The transverse-field Ising model on a ring of 13, at Γ = 0.5

With Pauli matrices on 13 sites, H = C − Γ Σ Xᵢ and C = Σ J ZᵢZⱼ over 13 bonds:
J = 1 on 1–2, 1–13, 2–3, 3–4, 4–5, 5–6, 6–7, 7–8, 8–9, 9–10, 10–11, 11–12, 12–13
Bound the lowest energy E₀.

Bounds are rounded outwards (lower ones down, upper ones up), and the values g(b) are rounded down before they are summed. Errors come from the printed bounds.

C is least, −11, in 26 configurations, such as {1,3,5,7,9,11} down, which frustrates 12–13. So −11 − 13×0.5 = −17.5 ≤ E₀ ≤ −11. Give each site half of its bonds' energy, of size at most ½Σ|J|. Xᵢ anticommutes with that, so E₀ ≥ −13×√(0.5² + 1²) ≥ −14.535. That ignores frustration. Sharing out only 0.8C, and bounding the rest by C's minimum, E₀ ≥ −0.2×11 − 13×√(0.5² + 0.8²) ≥ −14.465.

No off-diagonal element is positive, so E₀ ≥ min Hψ/ψ over configurations, for any ψ > 0 (Barta). Take ψ = r^(C/2) with r = 0.5. If flipping site i raises C by 2bᵢ, then Hψ/ψ = Σ g(bᵢ) with g(b) = −b/2 − 0.5×0.5ᵇ, which is at least −1.125 at b = 2, −0.5 at 0, −1 at −2. The worst configuration at each value of C:
C | configurations | down spins of the worst | Hψ/ψ
−11 | 26 | {1,3,5,7,9,11} | 11g(2) + 2g(0) ≥ −13.375
−7 | 572 | {1,3,5,7,9} | 9g(2) + 2g(0) + 2g(−2) ≥ −13.125
−3 | 2574 | {1,3,5,7} | 7g(2) + 2g(0) + 4g(−2) ≥ −12.875
1 | 3432 | {1,3,5} | 5g(2) + 2g(0) + 6g(−2) ≥ −12.625
5 | 1430 | {1,3} | 3g(2) + 2g(0) + 8g(−2) ≥ −12.375
9 | 156 | {1} | g(2) + 2g(0) + 10g(−2) ≥ −12.125
13 | 2 | {} | 13g(−2) ≥ −13
So Barta's bound is E₀ ≥ −13.375.

The eigenvector certifies −12.82606 ≤ E₀ ≤ −12.82605. It has mean X ≈ 0.41, and weight ≈ 0.80 on the 26 minima of C. Optimized Barta and Rayleigh bounds, with sizes counted after symmetry, and errors from that upper end relative to the 1.82605 that it gains below −11:
  log ψ ∝ C (1 parameter): −13.357 (29%) and −12.538 (16%)
  + ZᵢZⱼ at distance 2 (2 parameters): −12.936 (6.0%) and −12.772 (3.0%)
  + all ZᵢZⱼ (6 parameters): −12.883 (3.1%) and −12.801 (1.4%)
Minimizing ⟨H⟩ subject only to ⟨O†O⟩ ≥ 0 needs no enumeration. It gives −13.712 (49%; 19 moments) with O spanned by 1 and single Paulis, −13.712 (49%; 30 moments) with bond ZZ too and −13.506 (37%; 132 moments, 0.3 s) with all bond strings.

The two simple lower bounds at other fields, each retuned, with wC shared out among the sites and the rest bounded by C's minimum:
Γ | w | anticommutation ≥ | r | Barta ≥ | E₀ ≤
0.25 | 0.4 | −12.74 | 0.362 | −11.87 | −11.70
1 | 1 | −18.39 | 0.6512 | −17.67 | −16.47
3 | 1 | −41.11 | 0.8508 | −40.89 | −40.09
10 | 1 | −130.65 | 0.9515 | −130.60 | −130.32